A moment bootstrap for the Hubbard model on the checkerboard lattice at n = 2/3

Spin-½ electrons move on an infinite two-dimensional lattice with sites A and B in each cell. Each cell's bonds, with the far end's cell offset in brackets, are of two types:
  α (sides): A–B, A–B(1,0), B–A(0,1), A–B(1,−1), with t = 1
  β (diagonals): A–A(1,0), B–B(0,1), with t = 0.25
Each site has six bonds.

  H = −Σ_bonds t T_ij + Σ_sites U d_i,

with T_ij = Σ_σ (c†_iσ c_jσ + h.c.), n_i = n_i↑ + n_i↓ and d_i = n_i↑ n_i↓. Here U = 16. There are n = 2/3 electrons per site, or 4/3 per cell, and e is the ground-state energy per site. Which families of operators raise the lower bound on e most?

Bounds on e are rounded outwards (lower ones down, upper ones up). Gaps and percentages come from the rounded bounds.

For any operators O_a, the matrix ⟨O_a† O_b⟩ is positive semidefinite. The expectation values (moments) of a ground state averaged over the symmetries of H obey this. So the least energy of all symmetric moments that do, and that have the given density, is a lower bound, which a sum of squares certifies. Sites are named by position, so B10 is site B of cell (1,0). The equation of motion
  [c↑(A11), H] = −0.25 [c↑(A01) + c↑(A21)] − [c↑(B10) + c↑(B11) + c↑(B20) + c↑(B21)] + 16 n↓(A11) c↑(A11)
suggests which O to try.

Positive density matrices on single bonds, kept throughout, give e ≥ −2.1736. At that optimum the amplitudes g = ⟨c†_i↑ c_j↑⟩ around a site have Σg² = 6 × 0.2912² ≈ 0.509, above Pauli's limit ⟨n↑⟩(1 − ⟨n↑⟩) = 0.333 × 0.667 ≈ 0.222. Operators are taken from windows: those of radius 0 to 3, counted in bonds, around the sites A01 B10 A11 hold 3, 13, 33 and 61 sites. Taking as O every c_i and c†_i in the largest window gives −1.6131. That optimum has Σg² = 4 × 0.188² + 2 × 0.119² ≈ 0.170. The site is empty, spin up, spin down or doubly occupied with probabilities 0.33402, 0.332645, 0.332645 and 0.00069, for which Cauchy–Schwarz allows 0.332645(√0.33402 + √0.00069)² ≈ 0.121, so no state has these moments. Adding b_iσ = (2n_i,−σ − 1)c_iσ gives −1.2318. With windows of radius 0, 1, 2 and 3 this bound is −2.1206, −1.2679, −1.2373 and −1.2318.

Upper bounds come from trial states. Uncorrelated sites, filled at random so as to minimize just the on-site terms, have energy 0. A Hartree–Fock state (local spins up to 0.33, a net spin of 0.33 per site) gives e ≤ −0.7159. Separate strips holding 7/9 of the bonds, in matrix-product states of bond dimension 120, give e ≤ −0.8948. A gap is the distance from a lower bound to −0.8948, relative to the energy 0.8948 gained over the uncorrelated sites.

Each round now tries every remaining family and keeps the best. One-site operators fill the window of radius 1, and the others that of radius 0, which has 3 bonds. Here a pair i, j is a bond; a triple i, j, k is any three connected sites; ñ_i = n_i − 1; S is the spin. Adjoints and all spin components are included. The 4-site ρ is the density matrix of the sites A01 B10 A11 B11. A ground state also has ⟨[H, O]⟩ = 0, which is tried for number-conserving O of low degree whose equation needs no new moments. Each entry is the rise of the rounded lower bound, in percent of the distance 0.3370 from −1.2318 to the upper bound, and 0 stands for anything under 0.05.
family | new moments at first | round 1 | round 2 | round 3 | round 4 | round 5 | round 6
{n_i, n_i², S_i, c†_i c_j} | 80 | 0.1 | 0 | 0.1 | 0 | 0 | 0
{c_i c_i, c_i c_j} | 26 | 0 | 0 | 0 | 0 | 0 | 0
ñ_i c_j | 193 | 2.1 | 0.9 | 0.7 | 0.3 | kept | kept
S_i c_j | 194 | 11.1 | kept | kept | kept | kept | kept
c†_i c_j c_j | 196 | 1.0 | 0.4 | 0 | 0.1 | 0.1 | 0
S_i S_j | 2 | 0 | 0 | 0 | 0 | 0 | 0
ñ_i ñ_j | 2 | 0 | 0 | 0 | 0 | 0 | 0
S_i b_j | 194 | 6.9 | 4.5 | kept | kept | kept | kept
ñ_i b_j | 193 | 1.8 | 0.2 | 0.7 | 0.2 | 0.8 | kept
c†_i c_j c_k | 361 | 0.1 | 0.1 | 0.1 | 0.2 | 0.3 | 0.2
ñ_i ñ_j c_k | 197 | 0 | 0 | 0.4 | 0 | 0.1 | 0
c_i c_j c_k | 3 | 0 | 0 | 0 | 0 | 0 | 0
4-site ρ | 157 | 1.2 | 0.8 | 1.5 | kept | kept | kept
⟨[H, O]⟩ = 0 | 0 | 0 | 0.1 | 0 | 0 | 0 | 0
Once ñ_i c_j is in, the gain from ñ_i b_j grows from 0.2% to 0.8%. Most of what ñ_i b_j offered in round 1 is also supplied by S_i c_j.

In the ladder each row adds to those above it. The last columns are some uncertified means at one optimum. Sums and limits use their unrounded values.
added | moments | largest matrix | seconds for this solve alone | lower bound | gap | d_i | T_ij on α | T_ij on β | S_i·S_j on α | S_i·S_j on β | Σg² | its Cauchy–Schwarz limit
bonds only | 18 | 4 | <0.1 | −2.1736 | 143% | 0.028 | 1.165 | 1.165 | −0.208 | −0.208 | 0.509 | 0.180
c_i | 66 | 61 | <0.1 | −1.6131 | 80% | 0.001 | 0.753 | 0.477 | −0.249 | −0.099 | 0.170 | 0.121
b_i | 174 | 122 | 0.6 | −1.2318 | 38% | 0.005 | 0.623 | 0.289 | −0.294 | −0.255 | 0.107 | 0.141
S_i c_j | 368 | 128 | 0.9 | −1.1945 | 33% | 0.006 | 0.609 | 0.319 | −0.067 | −0.083 | 0.105 | 0.144
S_i b_j | 557 | 134 | 1 | −1.1792 | 32% | 0.007 | 0.607 | 0.303 | −0.062 | −0.075 | 0.103 | 0.145
4-site ρ | 696 | 134 | 2 | −1.1743 | 31% | 0.007 | 0.606 | 0.306 | −0.067 | −0.071 | 0.104 | 0.146
ñ_i c_j | 881 | 140 | 3 | −1.1733 | 31% | 0.007 | 0.605 | 0.308 | −0.067 | −0.070 | 0.104 | 0.146
ñ_i b_j | 1061 | 146 | 4 | −1.1706 | 31% | 0.007 | 0.605 | 0.304 | −0.065 | −0.073 | 0.103 | 0.146
c†_i c_j c_k | 1403 | 152 | 4 | −1.1699 | 31% | 0.007 | 0.604 | 0.306 | −0.066 | −0.077 | 0.103 | 0.146
all the others at once | 1880 | 161 | 6 | −1.1537 | 29% | 0.007 | 0.599 | 0.297 | −0.060 | −0.090 | 0.101 | 0.146
A spin with six neighbours has Σ_j S_i·S_j ≥ −2. In the row 'b_i', a site holds a spin with probability 0.656, which allows −1.312, yet the sum is −1.684. The later rows respect this to 0.01.

From the bound −1.1699 after round 6, leaving out c_i costs 0.2592; b_i costs 0.1834; S_i c_j costs 0.0249; S_i b_j costs 0.0173; ñ_i c_j costs 0.0026; ñ_i b_j costs 0.0023; 4-site ρ costs 0.0019; c†_i c_j c_k costs 0.0007.

The gap 0.2589 of the best bound splits among the terms of H by the difference of their uncertified means:
term | coefficient per site | mean in the bound | in the best trial state | part of the gap
d_i | 16 | 0.0075 | 0.0078 | 0.005
T_ij on α bonds | −2 | 0.5994 | 0.4709 | 0.257
T_ij on β bonds | −0.25 | 0.2968 | 0.3104 | −0.003

Result: −1.1537 ≤ e ≤ −0.8948, a gap of 29%. The best mean-field energy found, −0.7159, is too high by 0.1789 to 0.4378.